Raising a 2-RDM bound without knowing the answer: 8 electrons in 7 orbitals of the triplet [CH2]OC1=[C]O1 with its H6–C1–O2–C3 dihedral at 120°

The triplet C₃H₂O₂ (SMILES [CH2]OC1=[C]O1, with its heavy atoms numbered from the left), turned about its C1–O2 bond so that the dihedral H6–C1–O2–C3 is 120° (from 0°). Bond lengths in Å: C3–C4 1.36; C4–O5 1.53; C3–O5 1.33. We keep 8 electrons in 7 localized ROHF/6-31G orbitals of the triplet, and freeze the other 28. Filled in the mean field: 1 = p(C4) − p(O5), 2 = π(C3–O5), 3 = sp(C4). Half filled: 4 = p(C3) + p(C4) − p(O5), 5 = p(C1). Empty: 6 = π*(C3–C4), 7 = σ*(C4–O5).

H = Σ h_pq E_pq + ½ Σ (pq|rs)(E_pq E_rs − δ_qr E_ps), where E_pq = a_p†a_q + b_p†b_q, and a and b annihilate up and down electrons. Our bounds are for this finite model, defined by these rounded integrals, with h_pq = h_qp, (pq|rs) = (qp|rs) = (rs|pq) and all others zero. Repulsion integrals under 8 were replaced by their mean field. All energies are in millihartree.
h11 = −3697, h22 = −3408, h33 = −2934, h44 = −2917, h55 = −1612, h66 = −2532, h77 = −2995, h13 = 107, h17 = −127, h24 = 294, h25 = 23, h26 = 180, h35 = −2, h37 = −194, h45 = −50, h46 = 112, h56 = −83, h57 = −3
(11|11) = 677, (11|22) = 544, (11|33) = 342, (11|44) = 444, (11|55) = 182, (11|66) = 360, (11|77) = 524, (22|22) = 549, (22|33) = 304, (22|44) = 447, (22|55) = 188, (22|66) = 378, (22|77) = 436, (33|33) = 648, (33|44) = 389, (33|55) = 133, (33|66) = 412, (33|77) = 515, (44|44) = 433, (44|55) = 179, (44|66) = 411, (44|77) = 444, (55|55) = 560, (55|66) = 201, (55|77) = 157, (66|66) = 482, (66|77) = 421, (77|77) = 603
(12|12) = 27, (13|13) = 15, (14|14) = 12, (16|16) = 9, (17|17) = 124, (23|23) = 9, (24|24) = 132, (26|26) = 55, (27|27) = 13, (34|34) = 39, (36|36) = 50, (37|37) = 72, (46|46) = 103, (47|47) = 18, (67|67) = 15
(11|13) = −10, (11|17) = 114, (11|24) = −132, (11|25) = −10, (11|26) = −41, (11|37) = 65, (11|45) = 8, (11|46) = 11, (11|56) = 11, (22|17) = 86, (22|24) = −118, (22|25) = −8, (22|26) = −12, (22|37) = 41, (22|45) = 9, (22|46) = 38, (22|56) = 12, (33|17) = −104, (33|24) = 61, (33|26) = −64, (33|37) = −20, (33|46) = −132, (33|56) = 14, (44|17) = 13, (44|24) = −28, (44|26) = −19, (44|37) = 18, (44|46) = −16, (44|56) = 12, (55|17) = 15, (55|25) = 8, (55|26) = 25, (55|46) = 38, (55|56) = −17, (66|17) = −43, (66|24) = 62, (66|26) = 27, (66|37) = 9, (66|56) = 14, (77|13) = −16, (77|17) = −37, (77|24) = −16, (77|25) = −8, (77|26) = −59, (77|37) = 34, (77|46) = −78, (77|56) = 14
(12|14) = −12, (12|27) = 8, (12|47) = −15, (13|17) = 15, (13|37) = −28, (14|27) = −11, (16|36) = −8, (16|47) = 10, (16|67) = −8, (17|24) = −93, (17|37) = 8, (17|46) = 56, (23|34) = 18, (23|36) = −20, (24|26) = 27, (24|37) = −20, (24|46) = −30, (26|46) = 60, (27|67) = −8, (34|36) = −43, (36|47) = −8, (36|67) = 9, (47|67) = −12

We want a good lower bound on the energy E of the lowest triplet, and will compare with a trial state only at the end. The variational 2-RDM (two-electron reduced density matrix) lower bound, or bootstrap, is a semidefinite program. Its unknowns are the one- and two-body moments (expectation values), and it minimizes ⟨H⟩ under conditions that the true state meets. The moments that it finds, the minimizer, need not be those of any state. They can be taken real, and averaged over spin rotations. For an open shell, averaging over rotations makes the program smaller but the bound weaker. We start with the sum rules ⟨N⟩ = 8, ⟨E_pq N⟩ = 8⟨E_pq⟩ and ⟨S²⟩ = 2, and with ⟨O†O⟩ ≥ 0 for every O that removes two electrons (the P condition), adds two (Q) or moves one (G). At each step we try further conditions, going on to larger ones, up to a limit, if none gains much. We shortlist them by their results, and from that list keep the cheapest that gains at least two thirds as much as the best.

For orbital 1, say, n1 = E11, m1 = 2 − n1, q1 = n1 − 1, S1 is its spin, and z1, s1 and d1 project on zero, single and double occupation. Numbers are computed in floating point unless they are called proved. Proved bounds are rounded outwards. Unproved energies and gains can be off by 1 in their last digit, as we round them so that they add up. Working uses the printed numbers, an expectation value given without working uses the unrounded moments, and a 0 may be a small number rounded.

Step 1. P, Q and G give −14585.459. We show a few of the moments, rounded, in units of 10⁻⁴.
moment | meaning | minimizer
n6 | electrons in π*(C3–C4) | 675
m3 | holes in sp(C4) | 630
n7 | electrons in σ*(C4–O5) | 627
m3n6 | holes in sp(C4) times electrons in π*(C3–C4) | 924
m3n7 | holes in sp(C4) times electrons in σ*(C4–O5) | 815
n6n7 | electrons in π*(C3–C4) times electrons in σ*(C4–O5) | 801
S4·S5 | spin correlation of orbital 4 and p(C1) | 2383
S1·S7 | spin correlation of orbital 1 and σ*(C4–O5) | −179
S3·S5 | spin correlation of sp(C4) and p(C1) | 113
E73² | a pair from sp(C4) to σ*(C4–O5) | −2041
E71E42 | electrons from orbital 1 to σ*(C4–O5) and from π(C3–O5) to orbital 4 | 1896
E71² | a pair from orbital 1 to σ*(C4–O5) | −1791

Erdahl's T1 condition is ⟨O†O + OO†⟩ ≥ 0 for any sum O of products of three annihilators. The three-body terms cancel. T2 is like T1, but for products of a creator followed by two annihilators. The negative eigenvalues of the whole T1 matrix, over spin orbitals, add up to −5122 in those units, with most weight on products of the orbitals 137 (9%), 246 (6%), 346 (5%) and 347 (4%). Those of T2 add up to −24555, led by 6†36 (2%), 2†36 (2%), 7†36 (2%) and 7†26 (2%).

To find the numbered tests, we scan thousands of simple inequalities at the minimizer, and pick a few that it breaks, favouring short ones with a large estimated gain.

(1) The spin of p(C1) can couple to sp(C4) only while that holds one electron, and S3·S5 is −¾ in a singlet and ¼ in a triplet. So S3·S5 ≤ ¼ s3.
⟨¼ s3 − S3·S5⟩ = ¼(75) − 113 ≈ −94, which is impossible.

(2) An odd number of electrons in orbital 1, sp(C4) and σ*(C4–O5) leaves a net spin. With Y = m1 + m3 − n7 − 1 and T = S1 + S3 + S7, Y + 2Tz is odd, so its square is at least 1, and averaging over rotations gives 3Y² + 4T² ≥ 3.
⟨Y²⟩ = ⟨1 − m1 − m3 + 3 n7 + 2 z1 + 2 z3 + 2 d7 + 2 m1m3 − 2 m1n7 − 2 m3n7⟩ = 10000 − 516 − 630 + 3(627) + 2(95) + 2(277) + 2(200) + 2(352) − 2(745) − 2(815) = 9463
⟨T²⟩ = ⟨¾ s1 + ¾ s3 + ¾ s7 + 2 S1·S3 + 2 S1·S7 + 2 S3·S7⟩ = ¾(327) + ¾(75) + ¾(227) + 2(−30) + 2(−179) + 2(−1) ≈ 52
⟨3Y² + 4T² − 3⟩ = 3(9463) + 4(52) − 30000 = −1403, which is impossible.

T2′ extends T2 by letting each of its two squares add its own single annihilators, on any of the same orbitals, to O. Braces limit O to some orbitals. Three sets in braces give the orbitals for each of O's three factors. We can ask that a few orbitals have a positive reduced density matrix, with only the electron numbers and spins that the other orbitals can complete. Its higher moments are new unknowns, shared with any other condition on those orbitals.
A condition's cost is its number of Lagrange multipliers: one for an equation or inequality, and r(r + 1)/2 for each spin block with r rows, which makes 3724 for P, Q and G. Its least eigenvalue is that of its matrix at the current minimizer, in the moments' units, with a row for each distinct product of operators. Its gain is the rise in the bound when we add it and solve again. A density matrix has a row for each allowed state. Higher moments are chosen to make the least eigenvalue as large as possible, even where kept conditions share them.
To search for good orbitals for a type of condition, we estimate the gains of many choices, solve with up to three of the most promising, and list the best. Other candidates may just take the orbitals of a numbered test. In all we solve with 15 conditions, and list 7.
condition | cost | least eigenvalue | gain
(2) alone | 1 | – | 0.614
(1) for every choice of orbitals | 42 | – | 0.338
T2′ on {2,7} | 81 | −51 | 0.114
density matrix of {1,3,7} | 104 | −7.5 | 3.047
T1 on {1,3,5,7} | 220 | −119 | 1.457
T1 on {1,7}{3,7}{1,3,4,6} | 281 | −90 | 2.283
density matrices of {1,3,7}, {2,4,6} and {3,4,6} | 312 | −7.6 | 6.842
We keep the density matrices of {1,3,7}, {2,4,6} and {3,4,6}, and the bound rises to −14578.617.

Step 2. The unit is now 10⁻³. From here on we mostly pick moments that have changed a lot, or that a test below depends on.
moment | meaning | last minimizer | minimizer
m1 | holes in orbital 1 | 52 | 43
m3 | holes in sp(C4) | 63 | 49
q4 | excess electrons in orbital 4 | 23 | 10
S5·S6 | spin correlation of p(C1) and π*(C3–C4) | −4 | −14
E71E46 | electrons from orbital 1 to σ*(C4–O5) and from π*(C3–C4) to orbital 4 | 31 | 27

The negative eigenvalues of T1 add up to −354, led by 347 (6%), 157 (5%), 346 (5%) and 367 (4%). Those of T2 add up to −1740, led by 7†26 (2%), 7†36 (2%), 6†27 (2%) and 6†36 (2%).

(3) An odd number of electrons in p(C1) leaves a net spin. With Y = q5 and T = 2 S1 − S5 + 2 S7, Y + 2Tz is odd, so 3Y² + 4T² ≥ 3.
⟨Y²⟩ = ⟨1 − s5⟩ = 1000 − 996 = 4
⟨T²⟩ = ⟨3 s1 + ¾ s5 + 3 s7 − 4 S1·S5 + 8 S1·S7 − 4 S5·S7⟩ = 3(23) + ¾(996) + 3(26) − 4(9) + 8(−16) − 4(10) = 690
⟨3Y² + 4T² − 3⟩ = 3(4) + 4(690) − 3000 = −228, which is impossible.

(4) This tests the spins and occupations of orbital 1, p(C1) and σ*(C4–O5) with the T2′ operators u = E75a7, v = a1E15 and w = a3E35, writing (u,v) for ⟨u†v + vu†⟩.
(u,u) = ⟨n7 − d7 − 2 S5·S7⟩ = 64 − 19 − 2(10) = 25
(v,v) = ⟨m1 − z1 − 2 S1·S5⟩ = 43 − 10 − 2(9) = 15
(w,w) = ⟨m3 − z3 − 2 S3·S5⟩ = 49 − 20 − 2(10) = 9
(u,v) = ⟨−¼ m1n7 + S1·S7⟩ = −¼(63) + (−16) ≈ −32
(u,w) = ⟨−¼ m3n7 + S3·S7⟩ = −¼(64) + (−1) = −17
(v,w) = ⟨¼ m1m3 + S1·S3⟩ = ¼(24) + (−1) = 5
For O = u + v + w, (O,O) = 25 + 15 + 9 + 2(−32) + 2(−17) + 2(5) = −39, which is impossible.

We solve with 32 conditions, and list 12. From a long list like this one we also drop some at random, but never the best of all.
condition | cost | least eigenvalue | gain
(3) alone | 1 | – | 0.077
(4) with any coefficients | 6 | −15 | 0.118
T2′ on {5,6} | 81 | −3.7 | 0.047
density matrix of {1,5,7} | 104 | −1.1 | 0.154
density matrix of {1,3,7} | 104 | 0 | 0.000
(3) for every choice of orbitals | 105 | – | 0.078
density matrices of {1,3,5}, {1,5,7} and {1,6,7} | 312 | −1.1 | 0.344
T2′ on {1,3,7}†{5}{1,3,7} | 396 | −15 | 0.188
T1 on {1,2,4,6,7} | 875 | −13 | 2.127
T1 on {1,2,3,7}{1,4,6,7}{2,3,4,6} | 2290 | −15 | 5.374
T1 on {1,2,3,4,6,7} | 2695 | −15 | 5.835
T2 on {1,3,6,7}†{6,7}{1,2,3,4,6} | 3592 | −9.7 | 1.456
The last addition has cut the gain of the density matrix of {1,3,7} from 3.047 to 0.000. We keep T1 on {1,2,3,7}{1,4,6,7}{2,3,4,6}, and the bound rises to −14573.243.

Step 3.
moment | meaning | last minimizer | minimizer
n7 | electrons in σ*(C4–O5) | 64 | 56
m2m3 | holes in π(C3–O5) times holes in sp(C4) | 34 | 12
n6n7 | electrons in π*(C3–C4) times electrons in σ*(C4–O5) | 69 | 37
E51E12 | electrons from orbital 1 to p(C1) and from π(C3–O5) to orbital 1 | −3 | 1
E71E46 | electrons from orbital 1 to σ*(C4–O5) and from π*(C3–C4) to orbital 4 | 27 | 17

The negative eigenvalues of T1 add up to −158, led by 157 (11%), 456 (7%), 356 (6%) and 357 (5%). Those of T2 add up to −716, led by 6†46 (3%), 6†56 (3%), 3†35 (3%) and 5†17 (3%).

(5) This tests the spins and occupations of orbital 1, p(C1) and σ*(C4–O5) with the T2′ operators u = E25a5, v = E75a7 and w = a1E15.
(u,u) = ⟨½ − ½ q5 − ½ s5 + ½ m2q5⟩ = 500 − ½(3) − ½(996) + ½(−1) = 0
(v,v) = ⟨n7 − d7 − 2 S5·S7⟩ = 56 − 17 − 2(10) = 19
(w,w) = ⟨m1 − z1 − 2 S1·S5⟩ = 41 − 9 − 2(8) = 16
(u,v) = ⟨−½ E52n7 − ½ E72E57⟩ = −½(17) − ½(−5) = −6
(u,w) = ⟨½ E52m1 − ½ E51E12⟩ = ½(1) − ½(1) = 0
(v,w) = ⟨−¼ m1n7 + S1·S7⟩ = −¼(59) + (−15) = −29.75
For O = u + v + w, (O,O) = 0 + 19 + 16 + 2(−6) + 2(0) + 2(−29.75) = −36.5, which is impossible.

Doublet or quartet limits O to that spin.
We solve with 14 conditions, and list 9.
condition | cost | least eigenvalue | gain
T2′ on {1,5,7} | 606 | −11 | 0.178
density matrix of {1,3,5,7} | 878 | −0.32 | 0.423
density matrix of {1,2,5,7} | 878 | −0.28 | 0.356
T1 on {1,3,5}{2,5,6}{4,5,7} | 1291 | −12 | 0.652
density matrices of {1,3,5,7} and {1,4,5,7} | 1756 | −0.32 | 0.544
T1 on {1,2,3,4,6,7} | 2695 | −3.0 | 0.461
all of T1 | 6958 | −13 | 1.466
quartet T2 | 10878 | −6.3 | 1.040
T2 on {1,2,3,5,6,7}†{4,5,6,7}{1,2,3,4,5,6,7} | 34806 | −15 | 2.014
We keep all of T1, and the bound rises to −14571.777.

Step 4. The unit is now 10⁻⁴.
moment | meaning | last minimizer | minimizer
m3 | holes in sp(C4) | 440 | 412
S3·S7 | spin correlation of sp(C4) and σ*(C4–O5) | −17 | −15
S5·S6 | spin correlation of p(C1) and π*(C3–C4) | −71 | 43
S5·S7 | spin correlation of p(C1) and σ*(C4–O5) | 98 | 30
E62 | an electron from π(C3–O5) to π*(C3–C4) | 256 | 283

The negative eigenvalues of T2 add up to −2475, led by 3†35 (6%), 7†17 (4%), 4†26 (3%) and 6†56 (3%).

(6) W = S3·S7 − 2 S3·S5 vanishes unless sp(C4) has an unpaired electron. If only orbital 7 has one too, W ≥ −¾, and if only 5 has, W ≥ −½. If both have, W is −¼ in the quartet and ¼ ± ½√7 in the doublets. So, rounding down, W ≥ −(9/8) s3.
⟨(9/8) s3 + S3·S7 − 2 S3·S5⟩ = (9/8)(78) + (−15) − 2(75) ≈ −77, which is impossible.

We solve with 6 conditions, and list 5.
condition | cost | least eigenvalue | gain
(6) alone | 1 | – | 0.042
(6) for every choice of orbitals | 210 | – | 0.042
density matrix of {1,3,6,7} | 878 | −0.39 | 0.631
T2′ on {1,2,3,4,6,7} | 30201 | −145 | 5.283
T2 on {1,2,3,5,6,7}†{4,5,6,7}{1,2,3,4,5,6,7} | 34806 | −74 | 0.978
We keep T2′ on {1,2,3,4,6,7}, and the bound rises to −14566.494.

Step 5. The unit is now 10⁻³.
moment | meaning | last minimizer | minimizer
m3 | holes in sp(C4) | 41 | 33
m3n7 | holes in sp(C4) times electrons in σ*(C4–O5) | 44 | 27
n6n7 | electrons in π*(C3–C4) times electrons in σ*(C4–O5) | 29 | 10
E71E24 | electrons from orbital 1 to σ*(C4–O5) and from orbital 4 to π(C3–O5) | −23 | −17
E71E46 | electrons from orbital 1 to σ*(C4–O5) and from π*(C3–C4) to orbital 4 | 17 | 12

The negative eigenvalues of T2 add up to −68, led by 3†35 (18%), 6†56 (13%), 1†17 (5%) and 7†17 (4%).

We solve with 4 conditions, and list 3.
condition | cost | least eigenvalue | gain
density matrix of {3,4,5,6} | 878 | −0.16 | 0.114
density matrices of {1,3,5,7} and {3,4,5,6} | 1756 | −0.16 | 0.181
T2 on {1,2,3,5,6,7}†{4,5,6,7}{1,2,3,4,5,6,7} | 34806 | −6.4 | 0.156
We keep the density matrices of {1,3,5,7} and {3,4,5,6}, and the bound rises to −14566.313.

We stop here, as the conditions' gains have become small next to their total so far.

How much is still missing? The bound has risen by 19.146, while the sum of T2's negative eigenvalues, in units of 10⁻⁴, has gone from −24555 to −308. But that sum can't see what T2 itself misses, so a small one doesn't mean a small gap. To know, we need an upper bound.
A configuration lists the number of electrons in each orbital. The upper bound comes from a trial state, here the lowest triplet eigenvector, at −14565.245. Its main configurations, with their weights rounded down, are 2221100 94.3%, 1122101 1.1%, 2120120 0.75%, 0221102 0.59%, 1220111 0.49%, 2202110 0.45%. So the gap was 20.214 and is now 1.068, with 95% of it closed.

These five additions cost 41517. Leaving out each addition in turn would lose 0.045, 0.000, 0.307, 4.993 and 0.181. So T1 on {1,2,3,7}{1,4,6,7}{2,3,4,6} could now be dropped. For comparison, P, Q and G would leave 8.627 with all of T1 at a cost of 6958, or 0.876 with all of T2′ at a cost of 74781.

For the member of the multiplet with Sz = S, which S₊ annihilates, instead of the average over rotations, P, Q and G alone would cost 10675 and leave an energy gap of 9.400.

For the conditions that we kept, the Lagrange multipliers write H as a constant plus terms with nonnegative expectation values (a sum-of-squares certificate, too long to print). Rounding them and the trial state, checking in exact arithmetic and rounding the result outwards proves −14566.313 ≤ E ≤ −14565.245.
Evaluating the certificate in the trial state shows where the remaining gap is, rounded so as to add up: 0.041 in P, 0.116 in Q, 0.208 in G, 0.021 in the density matrices of {1,3,7}, {2,4,6} and {3,4,6}, 0.155 in all of T1, 0.486 in T2′ on {1,2,3,4,6,7} and 0.041 in the density matrices of {1,3,5,7} and {3,4,5,6}. The other condition has under 0.001.